Heisenberg triangular-lattice fragment of four spins with a mode that reaches one spin

With Pauli matrices X, Y, Z, and no cut-off on the quanta, whose energy is the unit,
H = h + a†a + gV(a + a†), g = 2,
h = 0.25(X₁X₂ + Y₁Y₂ + Z₁Z₂ + X₂X₃ + Y₂Y₃ + Z₂Z₃ + X₂X₄ + Y₂Y₄ + Z₂Z₄ + X₃X₄ + Y₃Y₄ + Z₃Z₄),
V = Z₁.
Enclose the lowest energy E.

Bounds, which may include a small safety margin, are rounded outwards (lower ones down, upper ones up). Gaps come from the printed numbers.

h has the lowest level −1.500. With |A|² = A†A, dropping |a + gV|² leaves h − 4V² ≥ −5.500, where
V² = 1.
The bound ignores the commutators
C = [h, V] = 0.5i(X₁Y₂ − Y₁X₂),
D = [V, C] = −X₁X₂ − Y₁Y₂,
C†C = 0.5 − 0.5Z₁Z₂.

Eigenstates have ⟨[H, Va]⟩ = ⟨(C − V)a − gV²⟩ = 0. Adding cg times this and its adjoint turns the square into |a + g(1 − c)V − gcC|², and leaves h − g²[(1 + c²)V² − c(1 − c)D + c²C†C]. Its lowest level, a lower bound on E for any c, is at least −5.347 at c = 0.02, −5.275 at 0.03, −5.141 at 0.05, −5.301 at 0.1 and −5.701 at 0.15 (near the best of eleven values tried, 9 ms in all). For c = 0.05 the operator is
h − 4.01V² + 0.19D − 0.01C†C = −4.015 + 0.06(X₁X₂ + Y₁Y₂) + 0.255Z₁Z₂ + 0.25(X₂X₃ + Y₂Y₃ + Z₂Z₃ + X₂X₄ + Y₂Y₄ + Z₂Z₄ + X₃X₄ + Y₃Y₄ + Z₃Z₄).

The adiabatic bound works with the coordinate q = (a + a†)/2 instead. The zero-point energy of an oscillator of frequency κ gives a†a ≥ (1 − κ²)q² − (1 − κ)/2, and what is left can be minimized at each q. The lowest level of h + 4qV is concave in q, so it lies above its chords, and its slope is at most 4 in size. At q = 0, ±0.4, …, ±2.4 it is at least −1.501, −2.677, −4.239, −5.826, −7.42, −9.016, −10.614. With κ = 0.05 the worst piece is −1.026 − 3.995q + 0.9975q² − 0.475, at q ≈ 2.003, so E ≥ −5.502. A finer and wider grid gives −5.501 at κ = 0.05, and a coherent state at q = 2 gives E ≤ −5.015.

Ritz gives −2.736 with 1 quantum, −3.499 with 2, −4.396 with 4, −4.956 with 8 and −5.016922 with 16. From below, E ≥ x if every 16×16 pivot Fₙ = h + n − x − (n + 1)g²VFₙ₊₁⁻¹V is positive, where a completed square shows Fₙ ≥ n/2 for large n. With that and Ritz at 37 quanta, E is in [−5.0169337, −5.0169336] (50 ms). Relative to the shift from h's level (≈ 3.52) the gaps are 14% (square), 3.5% (commutator) and 14% (adiabatic).

uncertified means | h | D | C†C
lowest level at c = 0 | −1.50 | 2.00 | 1.00
at c = 0.05 | −1.50 | 2.00 | 1.00
Ritz state, with ⟨a†a⟩ ≈ 4.0 | −1.03 | 0.13 | 1.00

As g varies, with the lower bounds on the left:
g | square | commutator (c) | adiabatic (κ) | E | coherent state
0.5 | −1.750 | −1.688 (0.25) | −1.751 (0.6) | [−1.634, −1.633] | −1.499
1 | −2.500 | −2.251 (0.25) | −2.501 (0.25) | [−2.148, −2.147] | −2.062
1.5 | −3.750 | −3.391 (0.1) | −3.751 (0.1) | [−3.288, −3.287] | −3.277
2 | −5.500 | −5.141 (0.05) | −5.501 (0.05) | [−5.017, −5.016] | −5.015
3 | −10.500 | −10.041 (0.03) | −10.505 (0.05) | [−10.008, −10.007] | −10.006
4 | −17.500 | −17.141 (0.02) | −17.504 (0) | [−17.004, −17.003] | −17.003